Rydberg blockade on a 25-site patch of the honeycomb lattice, at detuning Δ = 3

25 atoms sit on a triangular grid of spacing 1 (dots are empty):
 .   .   .   .   .   1   .
   .   .   .   2   3   .   .
 .   .   4   5   .   6   .
   7   8   .   9  10   .   .
11   .  12  13   .  14  15
  16  17   .  18  19   .  20
 .   .  21  22   .   .   .
   .  23   .  24   .   .   .
 .   .   .  25   .   .   .
A radius of 2.3 blockades 96 pairs. No such pair may be doubly excited. In units of half the Rabi frequency, H = −Σ σˣᵢ − Δk on the allowed configurations, where k counts excited atoms and Δ = 3. Bound the lowest energy E₀.

Bounds, including those on Hψ/ψ, ⟨k⟩ and the cliques' levels, are rounded outwards (lower ones down, upper ones up). Widths come from the printed bounds.

Keeping the blockade only inside the cliques {1,2,3,6}, {4,5}, {7,8,11,12,16,17}, {9,10,13,14,18,19}, {15,20}, {21…25} enlarges the space, which can only lower the energy. Each clique is then a superatom whose drive grows as √size, with lowest level −(3 + √(9 + 4×6))/2 > −4.373, −(3 + √(9 + 4×5))/2 > −4.193, −(3 + √(9 + 4×4))/2 = −4 and −(3 + √(9 + 4×2))/2 > −3.562, so E₀ ≥ −2×4.373 − 4.193 − 4 − 2×3.562 = −24.063.

Off-diagonal elements are ≤ 0, so E₀ ≥ min Hψ/ψ for any ψ > 0 (Barta). The N(k) configurations with k excitations leave at most F(k) atoms free to be excited. Take ψ = 1ᵏ. Then Hψ/ψ (last column) is lowest for an excited set that leaves the most free:
k | N | such a set | its free atoms | F | −k − 3k − F ≥
0 | 1 | {} | {1…25} | 25 | −25
1 | 25 | {1} | {4,5,7…25} | 21 | −25
2 | 204 | {1,20} | {4,5,7…13,16,17,18,21…25} | 17 | −25
3 | 674 | {1,10,20} | {4,7,8,11,12,16,17,21…25} | 12 | −24
4 | 894 | {1,4,10,20} | {11,16,17,21…25} | 8 | −24
5 | 384 | {1,4,10,11,20} | {21…25} | 5 | −25
6 | 35 | {1,4,10,11,20,21} | {} | 0 | −24
So this ψ gives E₀ ≥ −25.00. From above, ψ = 3.6ᵏ weights the rows by N×12.96ᵏ, mostly k = 4 (7.6%), k = 5 (42.2%) and k = 6 (49.8%). The unrounded weights give ⟨k⟩ ≥ 5.413, so E₀ ≤ −(3 + 2/3.6)⟨k⟩ ≤ −19.24.

Now let ψ be any function of k. Barta gives E₀ ≥ −24.4 if every ratio r(k) = ψ(k+1)/ψ(k) has F(k)r(k) ≤ 24.4 − 3k − k/r(k−1). Rounding each down:
  r(0) = 24.4/25 → 0.976
  r(1) = (24.4 − 3 − 1/0.976)/21 → 0.9702
  r(2) = (24.4 − 6 − 2/0.9702)/17 → 0.961
  r(3) = (24.4 − 9 − 3/0.961)/12 → 1.0231
  r(4) = (24.4 − 12 − 4/1.0231)/8 → 1.0612
  r(5) = (24.4 − 15 − 5/1.0612)/5 → 0.9376
and finally 24.4 − 18 − 6/0.9376 ≈ 0.00068 ≥ 0. This is a tridiagonal eigenproblem with squared off-diagonals (k+1)F(k) = 25, 42, 51, 48, 40, 30. Rayleigh's upper bound replaces F(k) by its mean (k+1)N(k+1)/N(k), giving 25, 2²×204/25 ≈ 32.6, 3²×674/204 ≈ 29.7, 4²×894/674 ≈ 21.2, 5²×384/894 ≈ 10.7, 6²×35/384 ≈ 3.28.

Barta's and Rayleigh's bounds, each optimized separately, with parameters counted after symmetry and widths relative to the 3.0926 that driving provably gains below −18:
  ψ(k), from the two tridiagonal eigenvalues (6 parameters): [−24.3995, −19.4750], 159%
  a factor per excited atom (25 parameters, 0.2 s): [−22.8383, −20.9469], 61%
  × a function of k (30 parameters, 0.5 s): [−22.3014, −20.9513], 44%
  × a factor per free atom (51 parameters, 1 s): [−21.4538, −21.0694], 12%
  eigenvector (all 2217 configurations): [−21.0927, −21.0926]

Eigenvectors also give E₀ ≥ −19.8126 at Δ = 2.75 and −22.3997 at 3.25. By concavity in Δ, the ground state's ⟨k⟩ lies between 4(21.0926 − 19.8126) = 5.12 and 4(22.3997 − 21.0926) = 5.2284. So a measurement finds one of the 35 maximum independent sets with probability ≥ ⟨k⟩ − 5 ≥ 0.12 (numerically 0.42).